Is there a bond in the 3dπ state of LiHe⁴⁺?

An electron in ℝ³ has H = −½Δ − 3/r_A − 2/r_B in atomic units, with A and B fixed R apart. In ξ = (r_A+r_B)/R and η = (r_B−r_A)/R, the level that becomes 3d in the united atom, 3dπ, has axial angular momentum m = 1, no node in ξ and one node in η. With its energy E(R), does W = E + 6/R have a well, or dip under its limit at infinite R?

Bounds are rounded outwards (lower ones down, upper ones up), with distances after "good to" rounded up. The percentage and the limit on t come from the printed numbers, and are rounded down.

2pπ and 3dπ never cross, so at large R they end at −9/8 (n = 2 on A) and −1/2 (n = 2 on B) (in a tie B's state is lower, as it feels the larger neighbour), 3dπ with parabolic numbers n₁ = 0, n₂ = 0. There W ≈ −1/2 + 3/R + 9/(2R³) (uncertified), which repels at long range through the charges 3 and 1 of the fragments.

With E = −2p²/R², 2r_Ar_B(H−E) is the sum of X = −∂(ξ²−1)∂ + 1/(ξ²−1) + p²(ξ²−1) − 5Rξ on ξ > 1 and Y = −∂(1−η²)∂ + 1/(1−η²) + p²(1−η²) − Rη on |η| < 1. X's lowest eigenvalue α and Y's second β grow with p and cancel at the level, so 3dπ lies above a trial energy exactly when α + β > 0 there. On Laguerre and Legendre series, X and Y are diagonal plus a sum of squares. Dropping the squares beyond a cut gives exact floors under α and β, and zeroing the coefficients beyond it gives ceilings. At R = 6.6, cuts at N Laguerre and L Legendre terms give:
N | L | W ≥ | W ≤ | above −1/2?
2 | 3 | −1.011 | −0.026 | undecided
2 | 5 | −0.104 | −0.055 | yes
2 | 7 | −0.060 | −0.057 | yes

By the virial theorem the product RE falls as R grows, with slope −⟨−½Δ⟩. So a floor under E at R keeps W ≥ −1/2 inwards as far as (RE + 6)/(−1/2). From R = 60:
E(60) ≥ −0.55, so RW ≥ 60×(−0.55) + 6 = −27, good to 54.
E(54) ≥ −0.556, so RW ≥ 54×(−0.556) + 6 = −24.024, good to 48.1.
E(48.1) ≥ −0.563, so RW ≥ 48.1×(−0.563) + 6 = −21.0803, good to 42.2.
E(42.2) ≥ −0.572, so RW ≥ 42.2×(−0.572) + 6 = −18.1384, good to 36.3.
E(36.3) ≥ −0.583, so RW ≥ 36.3×(−0.583) + 6 = −15.1629, good to 30.4.
E(30.4) ≥ −0.599, so RW ≥ 30.4×(−0.599) + 6 = −12.2096, good to 24.5.
E(24.5) ≥ −0.623, so RW ≥ 24.5×(−0.623) + 6 = −9.2635, good to 18.6.
E(18.6) ≥ −0.661, so RW ≥ 18.6×(−0.661) + 6 = −6.2946, good to 12.6.
E(12.6) ≥ −0.738, so RW ≥ 12.6×(−0.738) + 6 = −3.2988, good to 6.6.
E(6.6) ≥ −0.967, so RW ≥ 6.6×(−0.967) + 6 = −0.3822, good to 0.8.
E(0.8) ≥ −1.42, so RW ≥ 0.8×(−1.42) + 6 = 4.864, which isn't negative.
These 11 steps (70 ms) prove W ≥ −1/2 for all R ≤ 60. They exclude neither a well above −1/2 nor one beyond 60. The 3/R alone would allow steps of 3/(1/2) ≈ 6; the first is 6, and the shortest but the last 5.8.

At R = 6.6, E ≤ −0.9664 lies at least 0.466 under −1/2, which is at least 51.2% of the repulsion 6/6.6. Multiplying both charges by t and dividing R by t multiplies E by t² and the repulsion by t³, so 3dπ would dip under its limit for t < 0.512.